5 fermions (3 up, 2 down) with Coulomb and linear forces in 3D

In the 3D continuum (ħ = 1), 5 fermions (3 up, 2 down) have H = Σ pᵢ²/2 + Σ (−1/rᵢⱼ + 5rᵢⱼ), with 10 pairs. Bound the lowest energy E at zero total momentum.

Final and intermediate bounds are rounded outwards (lower ones down, upper ones up), with their coefficients rounded in the safe direction. Gaps come from the printed numbers.

1. Hall and Post's identity. At zero total momentum Σ pᵢ² = Σ (pᵢ − pⱼ)²/5, so H is 2/5 of a sum over pairs of h = −∇² − 5/(2r) + 25r/2. Total spin at least 1/2 makes at least 3·5·3/8 + 3/8 = 6 of the 10 pairs triplets on average, and those are odd in r. Odd levels lie higher, so that least number is the worst case.

2. A Coulomb envelope. Positive powers of r are convex in 1/r, so they lie above their tangents, and −∇² − g/r ≥ −g²/(2ℓ + 2)² at angular momentum ℓ.
Touching at r = 0.42, h ≥ −∇² + 10.5 − 4.705/r ≥ 10.5 − 4.705²/4 ≥ 4.965 for even pairs.
Touching at r = 0.8, h ≥ −∇² + 20 − 10.5/r ≥ 20 − 10.5²/16 ≥ 13.109 for odd pairs.
So E ≥ 1.6·4.965 + 2.4·13.109 ≥ 39.40.

3. Local energies. If φu > 0 and Q = r(h − ε)(φu)/φ ≥ 0, then h ≥ ε at that angular momentum, by Barta's inequality. The polynomial u is the series solution of Q = 0, cut off and rounded down.
Even pairs are lowest at ℓ = 0.
ε = 6.1, φ = exp(−3.3r): Q = −ru″ − (2 − 6.6r)u′ + (4.1 − 16.99r + 12.5r²)u.
Then u = 1 + 2.05r gives Q ≥ 4.945r − 22.33r² + 25.62r³ ≥ 0, as 22.33² ≤ 4·4.945·25.62.
ε = 6.5, φ = exp(−4.1r): Q = −ru″ − (2 − 8.2r)u′ + (5.7 − 23.31r + 12.5r²)u.
Then u = 1 + 2.85r + 2.71r² gives Q ≥ 0.045r + 5.957r² − 27.55r³ + 33.87r⁴ ≥ 0, as 27.55² ≤ 4·5.957·33.87.
ε = 6.87, φ = exp(−5r): Q = −ru″ − (2 − 10r)u′ + (7.5 − 31.87r + 12.5r²)u.
Then u = 1 + 3.75r + 5.62r² + 3.96r³ gives Q ≥ 0.035r + 0.0175r² + 16.26r³ − 55.96r⁴ + 49.5r⁵ ≥ 0, as 55.96² ≤ 4·16.26·49.5.
Odd pairs are lowest at ℓ = 1.
ε = 13.8, φ = r·exp(−3.3r): Q = −ru″ − (4 − 6.6r)u′ + (10.7 − 24.69r + 12.5r²)u.
Then u = 1 + 2.67r gives Q ≥ 0.02 + 21.50r − 53.43r² + 33.37r³ ≥ 0, as 53.43² ≤ 4·21.50·33.37.
ε = 14.3, φ = r·exp(−4.1r): Q = −ru″ − (4 − 8.2r)u′ + (13.9 − 31.11r + 12.5r²)u.
Then u = 1 + 3.47r + 4.55r² gives Q ≥ 0.02 + 0.077r + 42.41r² − 98.18r³ + 56.87r⁴ ≥ 0, as 98.18² ≤ 4·42.41·56.87.
ε = 14.70, φ = r·exp(−5.3r): Q = −ru″ − (4 − 10.6r)u′ + (18.7 − 42.79r + 12.5r²)u.
Then u = 1 + 4.67r + 9.40r² + 10.4r³ + 6.47r⁴ gives Q ≥ 0.02 + 0.041r + 0.5307r² + 0.189r³ + 67.80r⁴ − 146.9r⁵ + 80.87r⁶ ≥ 0, as 146.9² ≤ 4·67.80·80.87.
The first polynomials give E ≥ 1.6·6.1 + 2.4·13.8 = 42.88, and the last E ≥ 1.6·6.87 + 2.4·14.70 ≥ 46.27.

4. A trial state. Fill the unit oscillator's orbitals, labelled by Cartesian quanta: (0,0,0) (1,0,0) (0,1,0) for spin up; (0,0,0) (1,0,0) for spin down. The pair distribution follows from the form factors ⟨a|e^(ik·r)|b⟩, quoted without e^(−x/2), where x = k²/2. Each mode contributes the Laguerre polynomial Lₙ(y) on the diagonal, and the squared modulus (m!/n!)y^(n−m)[Lₘ^(n−m)(y)]² between m < n quanta, with y half the square of that component of k. The squared form factors between different orbitals average to x/3 for (0,0,0)(1,0,0), (0,0,0)(0,1,0); x²/15 for (1,0,0)(0,1,0).
Averaged over directions, the square of the diagonal form factors' sum is 25 − 10x + 19x²/15.
Exchange removes the sum of all squared moduli, 3 + 8x²/15 (spin up) and 2 + x²/5 (spin down).
Halving the rest, Σ⟨e^(ik·rᵢⱼ)⟩ = (10 − 5x + 4x²/15)e^(−x). By Fourier transformation, xʲe^(−x) adds to ⟨rˢ⟩ the Gaussian's value times (−s/2)(1 − s/2)…(j − 1 − s/2).
In Σ⟨1/rᵢⱼ⟩ the powers of x count as 1, 1/2, 3/4 times √(2/π), which gives (10 − 5/2 + 0.2)·√(2/π) ≥ 6.1437.
In Σ⟨rᵢⱼ⟩ the powers of x count as 1, −1/2, −1/4 times 2√(2/π), which gives (10 + 5/2 − 1/15)·2√(2/π) ≤ 19.841.
No particle can lose a quantum, so the centre of mass is in its ground state, and the relative motion has the oscillator energy 3 + 6 = 9, half of it kinetic.

5. The upper bound. Stretching that state by t gives ⟨H⟩ ≤ 9/(2t²) − 6.1437/t + 99.205t. At t = 0.4, E ≤ 52.45.

Result: 46.27 ≤ E ≤ 52.45. Relative to the trial state's kinetic energy, (9/2)/0.4² ≈ 28.1, the gaps are 46.4% (Coulomb envelope), 34.1% (first polynomial) and 22.0% (last polynomial). The pair's numerical solution, which guided each ε, would give 47.30 (uncertified).

Second case. 5 fermions (3 up, 2 down) have H = Σ pᵢ²/2 + Σ (−1/rᵢⱼ + 12rᵢⱼ), with 10 pairs.

1. Hall and Post's identity. At zero total momentum Σ pᵢ² = Σ (pᵢ − pⱼ)²/5, so H is 2/5 of a sum over pairs of h = −∇² − 5/(2r) + 30r. Total spin at least 1/2 makes at least 3·5·3/8 + 3/8 = 6 of the 10 pairs triplets on average, and those are odd in r.

2. A Coulomb envelope.
Touching at r = 0.34, h ≥ −∇² + 20.4 − 5.968/r ≥ 20.4 − 5.968²/4 ≥ 11.495 for even pairs.
Touching at r = 0.6, h ≥ −∇² + 36 − 13.3/r ≥ 36 − 13.3²/16 ≥ 24.944 for odd pairs.
So E ≥ 1.6·11.495 + 2.4·24.944 ≥ 78.25.

3. Local energies.
Even pairs are lowest at ℓ = 0.
ε = 13.5, φ = exp(−4.3r): Q = −ru″ − (2 − 8.6r)u′ + (6.1 − 31.99r + 30r²)u.
Then u = 1 + 3.0r gives Q ≥ 0.1 + 12.1r − 66.0r² + 90r³ ≥ 0, as 66.0² ≤ 4·12.1·90.
ε = 14.6, φ = exp(−5.5r): Q = −ru″ − (2 − 11r)u′ + (8.5 − 44.85r + 30r²)u.
Then u = 1 + 4.25r + 6.33r² gives Q ≥ 0.045r + 32.45r² − 156.5r³ + 189.9r⁴ ≥ 0, as 156.5² ≤ 4·32.45·189.9.
ε = 14.9, φ = exp(−6.3r): Q = −ru″ − (2 − 12.6r)u′ + (10.1 − 54.59r + 30r²)u.
Then u = 1 + 5.05r + 10.0r² + 8.94r³ gives Q ≥ 0.045r + 0.0405r² + 33.82r³ − 188.1r⁴ + 268.2r⁵ ≥ 0, as 188.1² ≤ 4·33.82·268.2.
Odd pairs are lowest at ℓ = 1.
ε = 25.7, φ = r·exp(−4.1r): Q = −ru″ − (4 − 8.2r)u′ + (13.9 − 42.51r + 30r²)u.
Then u = 1 + 3.4r gives Q ≥ 0.3 + 32.6r − 115r² + 102r³ ≥ 0, as 115² ≤ 4·32.6·102.
ε = 26.8, φ = r·exp(−5.2r): Q = −ru″ − (4 − 10.4r)u′ + (18.3 − 53.84r + 30r²)u.
Then u = 1 + 4.5r + 7.5r² gives Q ≥ 0.3 + 0.31r + 80.9r² − 269r³ + 225r⁴ ≥ 0, as 269² ≤ 4·80.9·225.
ε = 27.5, φ = r·exp(−6.1r): Q = −ru″ − (4 − 12.2r)u′ + (21.9 − 64.71r + 30r²)u.
Then u = 1 + 5.475r + 12.19r² + 13.33r³ gives Q ≥ 0.0875r + 0.16975r² + 155.24r³ − 496.89r⁴ + 399.9r⁵ ≥ 0, as 496.89² ≤ 4·155.24·399.9.
The first polynomials give E ≥ 1.6·13.5 + 2.4·25.7 = 83.28, and the last E ≥ 1.6·14.9 + 2.4·27.5 = 89.84.

4. A trial state. As in the last case.

5. The upper bound. Stretching that state by t gives ⟨H⟩ ≤ 9/(2t²) − 6.1437/t + 238.10t. At t = 0.31, E ≤ 100.82.

Result: 89.84 ≤ E ≤ 100.82. Relative to the trial state's kinetic energy, (9/2)/0.31² ≈ 46.8, the gaps are 48.2% (Coulomb envelope), 37.5% (first polynomial) and 23.5% (last polynomial). The pair's numerical solution would give 92.70 (uncertified).